Magnetization steps of spins 1 on a vertex-sharing pair of tetrahedra

All 7 sites have spin s = 1. H = Σ J Sᵢ·Sⱼ over 12 bonds:
J = 1 on 1–2, 1–3, 1–4, 2–3, 2–4, 3–4, 4–5, 4–6, 4–7, 5–6, 5–7, 6–7
Bound the lowest energy E(S) of each total spin. With M the total Sᶻ, which M are provably the ground state's in H − hM?

Bounds on E(S) are rounded outwards (lower ones down, upper ones up). Gaps, steps and percentages come from the printed numbers.

The polarized state has E(7) = 12×1 = 12. A magnon Σ uᵢS⁻ᵢ lowers this by ε if εuᵢ = Σⱼ J sⱼ(uᵢ − uⱼ). Here Σⱼ J sⱼ is 3 on {1,2,3,5,6,7} and 6 on {4}, which leads to ε(ε − 1)(ε − 4)⁴(ε − 7) = 0. The largest ε is 7. With each spin split into 2s spins 1/2, magnons are bosons whose hard cores and SᶻSᶻ repulsion (J > 0) only raise the energy, so E(7 − k) ≥ 12 − 7k, and ε is the saturation field. A mode with this ε has u = 1 on {1,2,3,5,6,7} and −6 on {4}.

For S = 5, split H − 3M into solvable pieces, whose minima add up to a lower bound. S(A) sums the spins on the sites A, and a ⊗ b → c gives the sizes of two spins and of their sum. M′ is a piece's own M:
  0.5 S₄·S(1,2,3,5,6,7) is least at 1 ⊗ 6 → 5: 0.5×(−7) = −3.5
  0.25 S(1,2,3)² − 1.5M′ is least at spin 2: 0.25×6 − 1.5×2 = −1.5; likewise S(5,6,7)²
  0.25 S(1,2,3,4)² − 1.5M′ is least at spin 2: 0.25×6 − 1.5×2 = −1.5; likewise S(4,5,6,7)²
Bonds in several pieces get their full J: 2×0.5 = 1 on 1–2, 1–4 (and bonds equivalent by symmetry). The pieces' fields total 2×1.5 = 3 on every site. Subtract the squares' s(s+1) terms, 7. The sum is −3.5 − 2×1.5 − 2×1.5 − 7 = −16.5, so at M = S, E(S) ≥ −16.5 + 3S.

A moment bound minimizes ⟨H⟩ requiring only ⟨O†O⟩ ≥ 0 for spin polynomials O of a given degree (at degree 3, scalars and vectors on connected sites), and that S² acts as S(S+1) in the moments used. From degree 2 it also uses two facts about a sector's lowest state: ⟨[H, Sᵢ·Sⱼ×Sₖ]⟩ = 0, and ⟨[O, [H, O]]⟩ ≥ 0 for O = Σ c Sᵢ·Sⱼ. At S = 5 the sizes are 3 (<0.1 s), 19 (<0.1 s) and 50 (0.1 s) moments. Certified bounds on E(S), with the pieces retuned for each S:
S | multiplets | magnons ≥ | pieces ≥ | degree 1 ≥ | degree 2 ≥ | degree 3 ≥ | trial ≤
6 | 6 | 5.000 | 4.571 | −1.583 | 4.999 | 4.999 | 5.000
5 | 21 | −2.000 | −1.500 | −3.873 | −1.001 | −1.001 | −0.999
4 | 49 | −9.000 | −4.000 | −5.663 | −3.276 | −3.155 | −2.999
3 | 84 | −16.000 | −6.000 | −6.950 | −5.027 | −5.001 | −4.999
2 | 105 | −23.000 | −7.000 | −7.733 | −6.273 | −6.251 | −5.999
1 | 91 | −30.000 | −8.000 | −8.001 | −7.015 | −7.001 | −6.999
0 | 36 | −37.000 | −8.000 | −7.501 | −7.251 | −7.052 | −6.999

Relative to the spectrum's width, about 12 + 6.999 = 18.999, the worst gaps to the trial energies are 158% for magnons (at S = 0), 5.3% for pieces (at S = 0), 35% for degree 1 (at S = 6), 1.5% for degree 2 (at S = 4) and 1.3% for degree 3 (at S = 2).

M = S is lowest wherever its trial energy − hS is below the lower bound − hS′ of every other spin S′. That proves these steps below saturation:
  M = 1 between h = −6.999 + 7.052 = 0.053 and −6.251 + 6.999 = 0.748
  M = 3 between h = −4.999 + 6.251 = 1.252 and −3.155 + 4.999 = 1.844
  M = 5 between h = −0.999 + 3.155 = 2.156 and 5 + 0.999 = 5.999
  M = 6 between h = 5 + 1.001 = 6.001 and 12 − 5 = 7
The widest of these, at 5/7 of the full M, spans 55% of the saturation field. The table leaves M = 0, 2 and 4 undecided.